10 repelling beads joined by 12 springs

Classical beads a to j move in three dimensions. Each of the springs ab, bc, bh, cd, cj, de, dj, ef, eg, gh, gi, hi has the energy r²/2, and each of the 45 pairs of beads adds 1/r³, r being their distance. Springs can cross. Enclose the lowest energy E₀.

Bounds are rounded outwards (lower ones down, upper ones up), the best c down, and energies in other dimensions up. Gaps come from the printed bounds.

For any w > 0, 1/r³ ≥ m(w) − wr²/2 with m = (5/2)(w/3)^(3/5), and equality at w = 3/r⁵. Giving each pair a weight w leaves Σ m(w) plus a quadratic form in the positions, with the matrix Ω = L − L(w), where L is the springs' graph Laplacian and L(w) that of the weights. So Ω ⪰ 0 proves E₀ ≥ Σ m(w).

Equal weights. The degrees are 1, 3, 3, 3, 3, 1, 3, 3, 2, 2, and det(λ − L) = λ(λ − 4)(λ² − 4λ + 2)(λ³ − 8λ² + 16λ − 6)(λ³ − 8λ² + 18λ − 10). Its lowest nonzero root, 0.48586, must cover the eigenvalue 10w of L(w), so w = 0.04858 (rounded down) and E₀ ≥ 9.47.

Paths. There are 12, 14, 15, 3, 1 pairs at graph distances D = 1, 2, 3, 4, 5. Try w = c/D⁵. By Cauchy–Schwarz a pair's r² is at most D times the sum of r² along a shortest path, so it loads each spring there by c/D⁴, shared equally among such paths. The loads, divided by c, are
bc bh de eg: 1 + 4/16 + (11/2)/81 + (3/2)/256 + (1/2)/625 = 1.3246
ab ef: 1 + 2/16 + 4/81 + 1/256 + 1/625 = 1.1799
cd gh: 1 + 2/16 + (7/2)/81 + 1/256 + (1/2)/625 = 1.1729
cj dj gi hi: 1 + 1/16 + 2/81 + (1/2)/256 = 1.0891
Loads up to 1 keep Ω ⪰ 0, so c ≈ 0.755. The unrounded c gives m ≈ 1.0925, 0.1366, 0.0405, 0.0171, 0.0087 and E₀ ≥ 15.68. Testing Ω directly allows c = 0.8316, for 16.62.

Free weights. E is convex in the Gram matrix of the beads, so its minimum in 9 dimensions is easy to find, and its unrounded distances give the best w, here rounded down.
pairs | D | r | w | m
ab ef | 1 | 1.300 | 0.806 | 1.1362
bc bh de eg | 1 | 1.358 | 0.648 | 0.9968
cd gh | 1 | 1.306 | 0.791 | 1.1235
cj dj gi hi | 1 | 1.268 | 0.915 | 1.2261
ac ah df fg | 2 | 2.357 | 0.0412 | 0.1908
bd bg ce eh | 2 | 2.361 | 0.0408 | 0.1897
bi bj ei ej | 2 | 2.625 | 0.024 | 0.1380
ch dg | 2 | 2.230 | 0.0544 | 0.2254
ad ag cf fh | 3 | 3.561 | 0.00523 | 0.0553
ai aj fi fj | 3 | 3.507 | 0.00565 | 0.0579
be | 3 | 2.858 | 0.0157 | 0.1070
cg dh | 3 | 2.584 | 0.026 | 0.1448
ci di gj hj | 3 | 3.380 | 0.00679 | 0.0647
ae bf | 4 | 4.158 | 0.00241 | 0.0347
ij | 4 | 4.404 | 0.00181 | 0.0293
af | 5 | 5.458 | 0.000619 | 0.0154
Ω has the diagonal 0.087, 0.75, 0.472, 0.472, 0.75, 0.087, 0.472, 0.472, 0.095, 0.095, and exact elimination finds only the positive pivots 0.09, 0.317, 0.239, 0.344, 0.446, 0.03, 0.04, 0.02, 0.0005. So E₀ ≥ 17.1581. Weights of 14 digits (<0.01 s) give 17.167962, and with the best of 150 descents in 3D,
17.167962 ≤ E₀ ≤ 17.167963.

Relative to the upper bound, the gap is 45% with equal weights, 8.7% with paths, 3.2% with the best c and under 0.0001% with free weights. The relaxed optimum spans 2 dimensions (numerically), with Σx² = 20.7, 14.7 along its principal axes. In a ground state the form ½ Σ Ω_ij x_i·x_j of the 14-digit weights can't exceed their gap, 1×10⁻⁶. Past its lowest 3, the eigenvalues of that Ω exceed 0.031, so the squared distances from a plane sum to at most 7×10⁻⁵. In 1D the best found is 34.256.